Handy–Bessis bounds for the potential 2x³ + x² − 5x on x > 0

A particle is held in x > 0 by a hard wall, where ψ = 0. It has H = ½p² + V, with V = 2x³ + x² − 5x and ħ = m = 1. Bound the lowest level, E₀.

Bounds, including derived ones, are rounded outwards (lower ones down, upper ones up). Widths and widening factors come from the printed numbers.

The lowest state has no node, so μₜ = ∫xᵗψ dx are the moments of a positive measure. For a test function h, (H − E)h = R with
  R = −0.5h″ + (2x³ + x² − 5x − E)h.
At E = E₀, ∫Rψ dx = −σh(0), where σ = 0.5|ψ′| at x = 0. Taking h = xᵗ gives
  2μₜ₊₃ + μₜ₊₂ − 5μₜ₊₁ − Eμₜ − 0.5t(t − 1)μₜ₋₂ + σδₜ₀ = 0
With μ₀ = 1, in terms of E, μ₁, μ₂ and μ₃,
  σ = E + 5μ₁ − μ₂ − 2μ₃
  μ₄ = 0.5Eμ₁ + 2.5μ₂ − 0.5μ₃
  μ₅ = 0.5 − 0.25Eμ₁ − 1.25μ₂ + 0.5Eμ₂ + 2.75μ₃
  μ₆ = −0.25 + 1.5μ₁ + 1.375Eμ₁ + 6.875μ₂ − 0.25Eμ₂ − 2.625μ₃ + 0.5Eμ₃

Their Hankel matrix must be positive, also when weighted by x. For instance,
  μ₂μ₄ − μ₃² = 0.5Eμ₁μ₂ + 2.5μ₂² − 0.5μ₂μ₃ − μ₃² ≥ 0
  μ₃μ₅ − μ₄² = 0.5μ₃ − 0.25E²μ₁² − 2.5Eμ₁μ₂ + 0.25Eμ₁μ₃ − 6.25μ₂² + 1.25μ₂μ₃ + 0.5Eμ₂μ₃ + 2.5μ₃² ≥ 0
Where that fails, some h has R > 0 and is not negative at a wall, which the integral above forbids at E₀. At E = −1.5,
  h = x³ − 5x² + 6.5x + 0.3
  h″ = 6x − 10
  R = 2x⁶ − 9x⁵ + 3x⁴ + 33.6x³ − 39.7x² + 5.25x + 5.45
R is positive for x > 0, with minimum 0.19 at x ≈ 0.855. As h > 0 too, the local energy E + R/h exceeds E, and E₀ > −1.5 (Barta).
At E = 0.4,
  h = x⁵ − 6x⁴ + 12x³ − 7.5x² − 0.9x + 0.01
  h″ = 20x³ − 72x² + 72x − 15
  R = 2x⁸ − 11x⁷ + 13x⁶ + 26.6x⁵ − 66.9x⁴ + 21.82x³ + 43.51x² − 35.69x + 7.496
R is positive for x > 0, with minimum 0.028 at x ≈ 0.487. Here h(0) = 0.01, and h changes sign at x ≈ 0.0102 and 1.81. Kept only where h < 0, so that hR < 0, the test function is a trial state of energy below E, so E₀ < 0.4.
The table has the best bounds found as more moments are used, each with an exactly checked h. Diagonalization guides the search for E. The interval's width is relative to the first excitation energy, E₁ − E₀ ≈ 4.74.

moments up to | matrix size | E₀ | width | seconds
x⁴ | 3 | ≥ −2.4 | — | 0.02
x⁶ | 4 | ≥ −1.2 | — | 0.02
x⁸ | 5 | [−0.8, 0.24] | 0.22 | 0.02
x¹⁰ | 6 | [−0.32, 0.08] | 0.084 | 0.03
x¹² | 7 | [−0.31, −0.221] | 0.019 | 0.03
x¹⁴ | 8 | [−0.2425, −0.221] | 0.0045 | 0.04
x¹⁶ | 9 | [−0.2412, −0.2368] | 9.3×10⁻⁴ | 0.06
x²⁰ | 11 | [−0.23827, −0.23813] | 3.0×10⁻⁵ | 0.09
x²⁴ | 13 | [−0.2381979, −0.2381929] | 1.1×10⁻⁶ | 0.1
x²⁸ | 15 | [−0.23819688, −0.23819669] | 4.0×10⁻⁸ | 0.2

With moments up to x¹⁰: leaving out the matrix weighted by x widens the interval to [−0.32, 0.19], by a factor of 1.3. Any positive factor may multiply both the measure and the test function, which changes the recursion. With moments up to x¹⁰, and factors scaled to the diagonalized state's size:

factor | E₀ | width
exp(−0.7x) | [−0.41, −0.08] | 0.070
exp(−2x) | [−0.36, −0.12] | 0.051
exp(−4x) | [−0.40, −0.09] | 0.065
exp(−0.4x²) | [−0.32, −0.205] | 0.024
exp(−x²) | [−0.245, −0.218] | 0.0057
exp(−2x²) | [−0.245, −0.18] | 0.014

With the factor exp(−x²),
  R = −0.5h″ + 2xh′ + (2x³ − x² − 5x + 1 − E)h
  2μₜ₊₃ − μₜ₊₂ − 5μₜ₊₁ + [(2t + 1) − E]μₜ − 0.5t(t − 1)μₜ₋₂ + σδₜ₀ = 0
At E = −0.37,
  h = x⁵ − 6x⁴ + 9x³ − x² + 6.3x + 0.01
  h′ = 5x⁴ − 24x³ + 27x² − 2x + 6.3
  h″ = 20x³ − 72x² + 54x − 2
  R = 2x⁸ − 13x⁷ + 19x⁶ + 30.37x⁵ − 87.62x⁴ + 55.05x³ − 0.88x² − 5.819x + 1.0137
R is positive for x > 0, with minimum 0.037 at x ≈ 1.07. Also h > 0, so E₀ > −0.37.
At E = −0.17,
  h = x⁵ + 30x⁴ − 56x³ − 2x² − 50x + 0.03
  h′ = 5x⁴ + 120x³ − 168x² − 4x − 50
  h″ = 20x³ + 360x² − 336x − 4
  R = 2x⁸ + 59x⁷ − 147x⁶ − 86.83x⁵ + 457.1x⁴ − 351.46x³ + 59.63x² + 9.35x + 2.0351
R is positive for x > 0, with minimum 0.081 at x ≈ 0.693. Here h(0) = 0.03, and h changes sign at x ≈ 6.00×10⁻⁴ and 2.12, so E₀ < −0.17.

moments up to | E₀ with this factor | width | seconds
x⁴ | ≥ −1.1 | — | 0.02
x⁶ | [−0.8, 0.5] | 0.27 | 0.02
x⁸ | [−0.34, −0.191] | 0.031 | 0.03
x¹⁰ | [−0.245, −0.218] | 0.0057 | 0.04
x¹² | [−0.2404, −0.23786] | 5.4×10⁻⁴ | 0.05
x¹⁴ | [−0.238225, −0.23789] | 7.1×10⁻⁵ | 0.05
x¹⁶ | [−0.238225, −0.2381927] | 6.8×10⁻⁶ | 0.06
x²⁰ | [−0.23819709, −0.23819675] | 7.2×10⁻⁸ | 0.1

Together, these bounds put E₀ in [−0.23819688, −0.23819675].

Let E* be the lowest level for V = 2x³ + 0.5x² − 5x. With test functions exp(−x²) h,
  R = −0.5h″ + 2xh′ + (2x³ − 1.5x² − 5x + 1 − E)h
  2μₜ₊₃ − 1.5μₜ₊₂ − 5μₜ₊₁ + [(2t + 1) − E]μₜ − 0.5t(t − 1)μₜ₋₂ + σδₜ₀ = 0
  σ = −1 + E + 5μ₁ + 1.5μ₂ − 2μ₃
  μ₄ = −1.5μ₁ + 0.5Eμ₁ + 2.5μ₂ + 0.75μ₃
  μ₅ = (8 − 18μ₁ + 6Eμ₁ − 10μ₂ + 8Eμ₂ + 49μ₃)/16
At E = −0.85,
  h = x⁵ − 7x⁴ + 14x³ − 3x² + 8.5x + 0.04
  h′ = 5x⁴ − 28x³ + 42x² − 6x + 8.5
  h″ = 20x³ − 84x² + 84x − 6
  R = 2x⁸ − 15.5x⁷ + 33.5x⁶ + 19.85x⁵ − 117.45x⁴ + 102.23x³ − 18.11x² − 9.475x + 3.074
R is positive for x > 0, with minimum 0.10 at x ≈ 1.03. Also h > 0, so E* > −0.85.
At E = −0.62,
  h = x⁵ − 3.3x³ − 0.6x² − 4x + 0.01
  h′ = 5x⁴ − 9.9x² − 1.2x − 4
  h″ = 20x³ − 19.8x − 1.2
  R = 2x⁸ − 1.5x⁷ − 11.6x⁶ + 15.37x⁵ + 9.4x⁴ − 26.126x³ + 16.613x² − 4.63x + 0.6162
R is positive for x > 0, with minimum 0.021 at x ≈ 0.713. Here h(0) = 0.01, and h changes sign at x ≈ 0.00250 and 2.12, so E* < −0.62.
Moments up to x²⁰ put E* in [−0.67723951, −0.67723912], and E* − E₀ in [−0.43904276, −0.43904224].